Is Seidl's plan optimal for three particles with a Gaussian repulsion?

On a continuous line, the unit cells from x = 0 to 10 have constant densities ρ = A 0.3, B 0.6, C 0.4, D 0.4, E 0.55, F 0.3, G 0.2, H 0.1, J 0.1, K 0.05. Pairs at distance d repel with w = exp(−d²/25). V is the least mean repulsion of any plan, a joint distribution of the 3 positions with density ρ.

Bounds on V are rounded outwards (lower ones down, upper ones up), and percentages come from the printed numbers. Numbers after “at least” are rounded down, and those after “within” up, as is the constant κ.

With ∫xρ = 10.95 and ∫x²ρ = 55.100, the mean d² of a pair is at most (55.100 − 119.903/3) ≈ 15.13, which would need a fixed centre of mass. As w is falling and convex in d², V ≥ 1.637.

The running totals of ρ are 0.3, 0.9, 1.3, 1.7, 2.25, 2.55, 2.75, 2.85, 2.95, 3. Seidl's plan puts particles where they reach t, t + 1 and t + 2, for t uniform in (0, 1), moving linearly through
t | positions | repulsion, at the unrounded positions
0 | 0, 2.25, 4.55 | 2.064
0.25 | 0.83, 2.88, 5 | 2.181
0.3 | 1, 3, 5.17 | 2.180
0.55 | 1.42, 3.63, 6 | 2.052
0.7 | 1.67, 4, 6.75 | 1.899
0.75 | 1.75, 4.09, 7 | 1.848
0.85 | 1.92, 4.27, 8 | 1.602
0.9 | 2, 4.36, 8.5 | 1.489
0.95 | 2.13, 4.45, 9 | 1.393
1 | 2.25, 4.55, 10 | 1.205
Integrating over t gives V ≤ 1.945065. The plan would be optimal if w were convex in d, but w is concave below d ≈ 3.54. The tangent at d = 5.61 stays under w down to 0, and using it on that stretch makes w convex and gives V ≥ 1.737784. The two differ because neighbours come within 2.00.

A plan on cell centres becomes a continuous one, with the same distances, when all particles slide together across their cells. This one gives V ≤ 1.903:
probability | cells | d | repulsion, rounded
0.25 | AEE | 4, 4, 0 | 0.527 + 0.527 + 1.000 = 2.054
0.05 | AEF | 4, 5, 1 | 0.527 + 0.368 + 0.961 = 1.856
0.2 | BCG | 1, 5, 4 | 0.961 + 0.368 + 0.527 = 1.856
0.25 | BDF | 2, 4, 2 | 0.852 + 0.527 + 0.852 = 2.231
0.1 | BDH | 2, 6, 4 | 0.852 + 0.237 + 0.527 = 1.616
0.05 | BDK | 2, 8, 6 | 0.852 + 0.077 + 0.237 = 1.166
0.1 | CCJ | 0, 6, 6 | 1.000 + 0.237 + 0.237 = 1.474

For a lower bound, take any plan and round each coordinate up or down at random, independently and without bias, to a mesh of spacing h. That adds a variance of h²/6 on average, so if w″ ≤ κ the repulsion rises by at most κh²/6 for each pair, or κh²/2 in all. Here w″ peaks at d² = 37.5, and κ = 0.0358 suffices. Whatever the plan, each cell's weight goes equally to its ends, giving node occupations m. So for any potential u on the nodes, the rounded plan costs at least the mesh bound, Σmu + min(repulsion − Σu), minimized over all their configurations. For h = 1, with an optimal u rounded:
x = 0, 1, 2, 3, 4, 5, 6, 7, 8, 9, 10: m = 0.15, 0.45, 0.5, 0.4, 0.475, 0.425, 0.25, 0.15, 0.1, 0.075, 0.025; u = 0.705, 1.035, 1.292, 1.413, 1.413, 1.281, 1.013, 0.694, 0.404, 0.177, 0
Rounded down, Σmu is 3.4093 and the minimum is −1.5443, with particles at 3, 3 and 10.

Finer meshes, with upper bounds from sliding plans across cells of side h (the best of which stands for V in gap/V), give
h | nodes | mesh bound | κh²/2, rounded up | V ≥ | V ≤ | gap/V | time
1 | 11 | 1.865 | 0.018 | 1.847 | 1.903 | 3.0% | 0.02 s
1/2 | 21 | 1.8801 | 0.0045 | 1.8756 | 1.8888 | 0.70% | 0.02 s
1/4 | 41 | 1.8829 | 0.0012 | 1.8817 | 1.8853 | 0.19% | 0.04 s
1/8 | 81 | 1.88378 | 0.00028 | 1.88350 | 1.88436 | 0.046% | 0.1 s
1/16 | 161 | 1.884000 | 0.000070 | 1.883930 | 1.884142 | 0.011% | 0.6 s
1/32 | 321 | 1.884051 | 0.000018 | 1.884033 | 1.884088 | 0.0029% | 3 s

In the finest mesh plan, particles can coincide, and the centre of mass has variance 0.25, against 0.77 in Seidl's. A particle's mean distance to its nearest neighbour, by its cell, is (uncertified)
cell | A | B | C | D | E | F | G | H | J | K
Seidl's plan | 2.12 | 2.23 | 2.18 | 2.17 | 2.28 | 2.25 | 2.63 | 3.32 | 4.14 | 5.00
mesh plan | 3.77 | 1.72 | 0.76 | 1.63 | 0.51 | 1.79 | 3.78 | 5.06 | 5.35 | 6.01

The best of these bounds are 1.884033 ≤ V ≤ 1.884088, so Seidl's plan is too high by at least 3.2%. Changing the range in w = exp(−d²/s), and taking the better of the mesh h = 1/16 and the bounds from Seidl's plan:
s | V ≥ | V ≤ | Seidl's plan | which is
2.25 | 0.1884 | 0.1885 | 0.1885 | optimal, as the tangent at d = 1.69 leaves w unchanged at all its distances
9 | 1.11861 | 1.11898 | 1.12505 | too high by at least 0.54%
64 | 2.4381 | 2.4383 | 2.4898 | too high by at least 2.1%
225 | 2.81378 | 2.81383 | 2.83729 | too high by at least 0.83%